A spin-1 Coulomb problem with spin–orbit coupling along one axis, in a Zeeman field

In effective atomic units, H = ½p² + 0.2S_yp_z − 0.2S_z − 1/r, with spin-1 matrices S. Enclose E, the lowest level with L_z = m = 1 and even parity under z → −z combined with 2S_z² − 1, in the 3D continuum.

Bounds are rounded outwards (lower ones down, upper ones up), and each ε up to which W ≥ 0 is proved is rounded down. Gaps and percentages come from the printed numbers.

Without the attraction, H₀ has the lowest band ½p² − √((0.2p_z)² + 0.2²). At its minimum the spin lies along the field, and the energy is E₀ = −0.2.

Absorbing the coupling into a matrix gauge field costs at most 0.04/2, so the diamagnetic inequality at m = 1 gives E ≥ −0.125 − 0.02 − 0.2 = −0.345. Giving 0.41p² to the attraction puts its lowest level in this sector, n = 2, at −0.125/0.82. Then the band of H₀ − 0.41p² starts at −0.2²/0.36 − 0.18·0.2²/0.08 = −181/900. Together, E ≥ −0.3536. From above, the trial function r e^(−λr) with nℓ, spin = 2p, +1 has ⟨H⟩ = 0.5λ² − 0.5λ − 0.2, and λ = 0.5 gives E ≤ −0.325.

To prove E ≥ ε, show that H − ε has no negative eigenvalue. For a share t of the kinetic energy, write H − ε = [t(p² + λ²)/2 − 1/r] + W. The bracket is diagonal in the Sturmians, which are Coulomb functions with the common exponent λ and ⟨1/r⟩ = 1. Its entries are tλn − 1, with n = radial nodes + ℓ + 1, so only the first few are negative. If W ≥ 0, then W ≥ WP(PWP)⁻¹PW for any projector P (Aronszajn), and with P on a few Sturmians that leaves a finite matrix.

Now P takes all Sturmians with n ≤ N. The upper bound is Rayleigh–Ritz's in the same shells, with its own λ, and both are checked in interval arithmetic.
N | functions | λ | t | lower | upper | gap/binding | seconds, given λ
2 | 2 | 0.55 | 0.84 | −0.3339 | −0.3250 | 0.069 | 0.009
3 | 5 | 0.55 | 0.83 | −0.32845 | −0.32811 | 0.0026 | 0.009
4 | 10 | 0.55 | 0.83 | −0.328315 | −0.328292 | 1.8e-4 | 0.009
6 | 24 | 0.55 | 0.83 | −0.328303357 | −0.328303226 | 1.0e-6 | 0.01
8 | 44 | 0.55 | 0.83 | −0.32830329213 | −0.32830329115 | 7.6e-9 | 0.01
The binding energy obeys 0.12830329115 ≤ E₀ − E ≤ 0.12830329213, and relative gaps use its lower end. The earlier lower bounds fall short of the best upper one by 13% (diamagnetic inequality) and 20% (shared kinetic energy).

At N = 4 and λ = 0.55, a small t leaves more Sturmians with tλn < 1, and a large t makes W ≥ 0 fail sooner:
t | 1/(tλ) | W ≥ 0 is proved up to ε = | lower
0.08 | 22.7 | −0.2121 | none found
0.2 | 9.09 | −0.2303 | none found
0.5 | 3.64 | −0.2757 | −0.328384
0.83 | 2.19 | −0.3282 | −0.328315
0.91 | 2.00 | −0.4049 | −0.4049

The best Ritz function's moments (uncertified), with the first trial's in brackets, are ⟨1/r⟩ ≈ 0.254 (0.250), ⟨r⟩ ≈ 4.91 (5.00), ⟨S_yp_z⟩ ≈ −0.0350 (0) and ⟨S_z⟩ ≈ 0.988 (1.00). The weights of ℓ = 1, 2 and 3 are 0.9879, 0.0113 and 8.0e-4.

Other levels, bounded the same way:
sector | level | lower | upper | level − E ≥ | ≤
m = 0, even parity | 1 | −0.70748 | −0.70746 | −0.37918 | −0.37915
m = 0, odd parity | 1 | −0.52399 | −0.52395 | −0.19569 | −0.19564
m = 1, odd parity | 1 | −0.26167 | −0.26166 | 0.06663 | 0.06665

The sector's lowest level of H + gS_z is concave in g, and its slope is the mean ⟨S_z⟩. So the chords between lower bounds at ±g and E ≤ −0.32830329115 enclose that mean.
g | lower at g | lower at −g | mean ≥ | ≤
0.06 | −0.26919467762 | −0.38773246096 | 0.9851 | 0.9905
0.006 | −0.32237433168 | −0.33423529094 | 0.98815 | 0.98867
0.0006 | −0.32771025599 | −0.32889635867 | 0.988391 | 0.988446